Electrons at fillings 1/6, 2/7 and 4/9 of bilayer graphene's N = 2 Landau level, with Rytova–Keldysh screening

Spin-polarized electrons on the infinite plane are confined to bilayer graphene's N = 2 Landau level, with ν particles per flux quantum. Lengths are in magnetic lengths ℓ, and energies in e²/ℓ. The sheet is polarizable, with screening length 0.3. The pair potential is v(r) = ∫₀^∞ exp(−z) dz/√(r² + 0.09z²), with transform v̂(k) = 2π/(k(1 + 0.3k)). The level's form factor is F = 1 − (1/2)x + (1/16)x², with x = k². We bound ε, the least interaction energy per particle less the uniform mean field, in this projected model.

Bounds are rounded outwards: lower ones and their terms down, and upper ones (the trial states' energies) up. Gaps and percentages come from the printed numbers.

The guiding centres Rⱼ have a structure factor s = ⟨|Σⱼ exp(ik·Rⱼ)|²⟩/N ≥ 0, averaged over angles and without the mean density's peak. Write x = k² and [f] = ∫s f exp(−x/2) dx. A particle has on average aₘ = 2ν − 2(−1)ᵐ + [Lₘ] ≥ 0 partners of relative angular momentum m, with Laguerre's Lₘ(x). The statistics make aₘ = 0 for even m. With U = (1 − (1/2)x + (1/16)x²)² v̂/(4π), ε = ε₀ + [U]/2, where ε₀ = −½∫U exp(−x/2) dx = −0.32252, rounded down. Since s ≥ 0, any W ≤ U has [W] ≤ [U]. A certificate is a W whose moment the constraints bound from below. Interval arithmetic proves each inequality for all x > 0.

Those are the pair constraints. For three-fermion operators O, ⟨O†O + OO†⟩ ≥ 0 gives matrix conditions on the same unknowns. T2 is for a pair with odd m and a hole with angular momentum j about it, up to some m + j. Its diagonal is aₘ/4 + [ψ] ≥ 1, where ψ = 2(i!/(i + l)!) xˡ Lᵢ⁽ˡ⁾(x)² exp(−x/2), i = min(m, j) and l = |m − j|. T1 is for three particles, up to some total angular momentum, and starts with 3a₁ + a₃ ≥ 16 − 16/(3ν).

ν = 1/6.
W = 0.1729L₀ + 0.105L₁ + 0.0618L₂ + 0.0253L₃ + 0.0167L₄ + 0.0049L₅ = 0.3866 − 0.3958x + 0.2869x²/2 − 0.1411x³/6 + 0.0412x⁴/24 − 0.0049x⁵/120 ≤ U

x | 0.5 | 1 | 1.4 | 2 | 5.3 | 7 | 13.3
U | 0.3420 | 0.1217 | 0.0557 | 0.0155 | 0.0014 | 0.0333 | 1.913
W | 0.2217 | 0.1124 | 0.0555 | 0.0068 | 0.0010 | 0.0143 | 1.893

So [W] = 0.2324 − 0.7732ν + 0.105a₁ + 0.0253a₃ + 0.0049a₅, and ε ≥ −0.32252 + 0.05176 = −0.27076.

ν = 2/7.
W = 0.0774L₀ + 0.0413L₁ + 0.0228L₂ + 0.0024L₃ + 0.006L₄ + 0.0008L₅ = 0.1507 − 0.1221x + 0.074x²/2 − 0.0344x³/6 + 0.01x⁴/24 − 0.0008x⁵/120 ≤ U

x | 0.5 | 1 | 2.2 | 4 | 7.8 | 10 | 15 | 20.1
U | 0.3420 | 0.1217 | 0.0096 | 0 | 0.0793 | 0.4108 | 3.415 | 12.48
W | 0.0982 | 0.0603 | 0.0095 | −0.0128 | 0.0785 | 0.3964 | 3.325 | 12.22

So [W] = 0.1234 − 0.3014ν + 0.0413a₁ + 0.0024a₃ + 0.0008a₅, and ε ≥ −0.32252 + 0.01864 = −0.30388.

ν = 4/9.
W = 0.03645L₀ + 0.01844L₁ + 0.01306L₂ + 0.00525L₄ + 0.00056L₅ = 0.07376 − 0.06836x + 0.05016x²/2 − 0.0266x³/6 + 0.00805x⁴/24 − 0.00056x⁵/120 ≤ U

x | 0.5 | 1 | 2 | 3 | 4 | 5.9 | 10 | 15
U | 0.3420 | 0.1217 | 0.0155 | 0.0007 | 0 | 0.0061 | 0.4108 | 3.415
W | 0.0453 | 0.0264 | 0.0071 | 0.0007 | −0.0010 | 0.0060 | 0.3523 | 3.166

So [W] = 0.07152 − 0.14752ν + 0.01844a₁ + 0.00056a₅, and ε ≥ −0.32252 + 0.00297 = −0.31955.

Upper bounds come from Hartree–Fock states. Uniform occupation gives νε₀, and each density wave adds its direct energy less its exchange. Each crystal starts as named and is iterated towards self-consistency, which changes its pattern where marked.

State | ν = 1/6 | ν = 2/7 | ν = 4/9
uniform occupation | −0.0537 | −0.0921 | −0.1433
stripes | −0.2135 (period 5.7) | −0.2478 (period 4.9) | −0.2712 (period 4.5)
triangular Wigner crystal | −0.2515 | −0.2754 | −0.2830
triangular crystal of 2-particle bubbles | −0.1726 | −0.2430 | −0.2772
triangular crystal of 3-particle bubbles | −0.2422 (relaxed to another pattern) | −0.1975 | −0.2621
triangular crystal of 4-particle bubbles | – | −0.1495 | −0.2420

Optimized lower bounds follow, first from the pair constraints up to a given m, and last with one group of them left out.

Constraints | ν = 1/6 | ν = 2/7 | ν = 4/9 | Time
s ≥ 0 alone | −0.3226 | −0.3226 | −0.3226 | –
m ≤ 1 | −0.3179 | −0.3214 | −0.3226 | 0.04 s
m ≤ 3 | −0.2915 | −0.3095 | −0.3217 | 0.07 s
m ≤ 5 | −0.2705 | −0.3037 | −0.3196 | 0.07 s
m ≤ 7 | −0.2660 | −0.3026 | −0.3192 | 0.07 s
m ≤ 11 | −0.2652 | −0.3021 | −0.3192 | 0.09 s
m ≤ 15 | −0.2651 | −0.3018 | −0.3192 | 0.1 s
m ≤ 19 | −0.2650 | −0.3017 | −0.3192 | 0.1 s
pairs and T1 to 15 | −0.2650 | −0.3017 | −0.3160 | 0.2 s
pairs and T2 to 4 | −0.2650 | −0.3017 | −0.3192 | 0.2 s
pairs and T2 to 10 | −0.2648 | −0.2994 | −0.3106 | 0.4 s
pairs and T1 to 15 and T2 to 16 | −0.2645 | −0.2955 | −0.3090 | 1.7 s
m ≤ 19 without the statistics' zeros | −0.2650 | −0.3031 | −0.3194 | –
m ≤ 19 without aₘ ≥ 0 | −0.3209 | −0.3211 | −0.3215 | –

With gaps relative to the best trial state's gain over uniform occupation:
At ν = 1/6, −0.2645 ≤ ε ≤ −0.2515 (6.6%); T1 and T2 close 3.7% of the gap that pairs leave.
At ν = 2/7, −0.2955 ≤ ε ≤ −0.2754 (11%); T1 and T2 close 24% of the gap that pairs leave.
At ν = 4/9, −0.3090 ≤ ε ≤ −0.2830 (19%); T1 and T2 close 28% of the gap that pairs leave.

The first amplitudes at the relaxations' optima are uncertified, and 0 means under 0.0005.

m | 1 | 3 | 5 | 7
pseudopotential Vₘ | 0.437 | 0.297 | 0.232 | 0.193
ν = 1/6: aₘ with pair constraints | 0 | 0 | 0 | 0
with T1 and T2 | 0 | 0 | 0 | 0
in the best trial state | 0.002 | 0.05 | 0.29 | 0.81
ν = 2/7: aₘ with pair constraints | 0 | 0 | 2.73 | 3.58
with T1 and T2 | 0 | 0.79 | 1.87 | 0.79
in the best trial state | 0.13 | 0.90 | 1.81 | 1.74
ν = 4/9: aₘ with pair constraints | 0 | 3.88 | 1.00 | 2.38
with T1 and T2 | 0.37 | 3.00 | 1.88 | 1.05
in the best trial state | 0.83 | 2.31 | 2.05 | 1.29